Ground state of a quantum tree with six Dirichlet ends

The wires are AB, AD, CE, DF, EH, GJ, BO, DO, GO, HO of length 1; BC, EG, HI, AO, CO of length 2. On each, the Hamiltonian is −d²/dx². At an end marked O, ψ = 0. At the vertices A to J, ψ is continuous and its outgoing slopes add up to zero. Bound the lowest level λ₁.

Bounds are rounded outwards (lower ones down, upper ones up), and the tabulated energies are rounded up. Gaps come from the printed bounds.

The total length is 20, and cutting DF, GJ or HI would isolate a part from O, so rearrangement onto an interval with one free end gives λ₁ ≥ π²/1600 ≥ 0.00616.

The torsion function w solves −w″ = 1. Its vertex values, named after the vertices, obey Σ(own − neighbour's)/ℓ = Σℓ/2, summed over a vertex's wires, of lengths ℓ:

5A − 2B − 2D = 4
−2A + 5B − C = 4
−B + 4C − 2E = 5
−2A + 6D − 2F = 3
−2C + 5E − G − 2H = 4
−2D + 2F = 1
−E + 5G − 2J = 4
−2E + 5H − I = 4
−H + I = 2
−2G + 2J = 1

So (A, B, C, D, E, F, G, H, I, J) = (682, 662, 1010, 575, 1104, 692, 758, 903, 1371, 875)/234.

wire | ℓ | w, with x from the first end | maximum | ∫w | ∫w²
AB | 1 | 341/117 + 97x/234 − x²/2 | 3.000 at x = 97/234 | 2.955 | 8.73
AD | 1 | 341/117 + 5x/117 − x²/2 | 2.915 at x = 5/117 | 36/13 | 7.69
BC | 2 | 331/117 + 68x/39 − x²/2 | 4.349 at x = 68/39 | 7.812 | 30.93
CE | 1 | 505/117 + 211x/234 − x²/2 | 4.723 at x = 211/234 | 4.600 | 21.18
DF | 1 | 575/234 + x − x²/2 | 2.957 at F | 2.791 | 7.81
EG | 2 | 184/39 + 61x/234 − x²/2 | 4.752 at x = 61/234 | 8.624 | 37.59
EH | 1 | 184/39 − 14x/39 − x²/2 | 184/39 at E | 4.372 | 19.18
GJ | 1 | 379/117 + x − x²/2 | 3.739 at J | 3.573 | 12.79
HI | 2 | 301/78 + 2x − x²/2 | 5.859 at I | 135/13 | 54.63
AO | 2 | 341/117 − 107x/234 − x²/2 | 2.915 at A | 3.581 | 7.87
BO | 1 | 331/117 − 545x/234 − x²/2 | 2.829 at B | 1.498 | 2.91
CO | 2 | 505/117 − 271x/234 − x²/2 | 4.316 at C | 4.983 | 15.56
DO | 1 | 575/234 − 229x/117 − x²/2 | 2.457 at D | 1.312 | 2.23
GO | 1 | 379/117 − 641x/234 − x²/2 | 3.239 at G | 1.703 | 3.78
HO | 1 | 301/78 − 131x/39 − x²/2 | 3.859 at H | 2.013 | 5.29

For a positive function, the least value of −w″/w is a lower bound (Barta), so λ₁ ≥ 1/max w ≥ 0.1706. As a trial state, w gives λ₁ ≤ ∫w/∫w² ≈ 62.97/238.2, at most 0.2644.

Grounding one more vertex (ψ = 0 there) gives a lowest level of at most λ₂. The new torsion function peaks at 5.742 for A, 179/32 for B, 103/22 for C, 5.811 for D, 7/2 for E, 5.836 for F, 5.307 for G, 3.408 for H, 4.027 for I and 229/41 for J. With H grounded it has A = 449/162, B = 206/81, C = 257/81, D = 773/324, E = 139/54, F = 935/324, G = 409/162, I = 2, J = 245/81 and peaks on BC, so Barta gives λ₂ ≥ 0.293.

With more digits, the energy of w is 62.970/238.17 ≈ 0.2644, and its variance is 20/238.17 − 0.2644² ≈ 0.01407. Temple's bound is 0.2644 − 0.01407/(0.293 − 0.2644), which leaves nothing. Each further step solves −v″ = w and replaces w by v. The table gives its energy and variance, and Temple's bound both with λ₂ ≥ 0.293 and with λ₂ ≥ 0.429, which an exact count of levels proves.

step | upper | variance | lower, with 0.293 | with 0.429 | smaller gap/upper | time so far
1 | 0.2644 | 0.01407 | no bound | 0.1789 | 32% | <1 ms
2 | 0.24881 | 0.0013041 | 0.2192 | 0.2415 | 2.9% | 2 ms
3 | 0.24423 | 0.000402 | 0.2359 | 0.2420 | 0.91% | 4 ms
4 | 0.24279 | 0.000126 | 0.24028 | 0.24211 | 0.28% | 6 ms

With the bound on λ₂ at 1.77 times the last energy, this converges slowly. On a wire of length ℓ, a solution of energy k² is fixed by its end values, which allows an exact count. The number of levels below k² is Σ⌊kℓ/π⌋ plus the number of negative Gaussian pivots of the vertex matrix with diagonal Σ cot kℓ and off-diagonals −1/sin kℓ.

Here every kℓ is below π, so only the pivots count.

k | pivots, A to J | count
0.492 | 4.40, 3.38, 2.77, 4.22, 2.76, 0.798, 3.87, 2.54, 0.096, 0.0027 | 0
0.4921 | 4.40, 3.38, 2.77, 4.22, 2.76, 0.797, 3.87, 2.53, 0.096, −0.0016 | 1

The count alone gives 0.242064 ≤ λ₁ ≤ 0.242163. The iteration's best lower bound is sharper, so in all 0.24211 ≤ λ₁ ≤ 0.242163.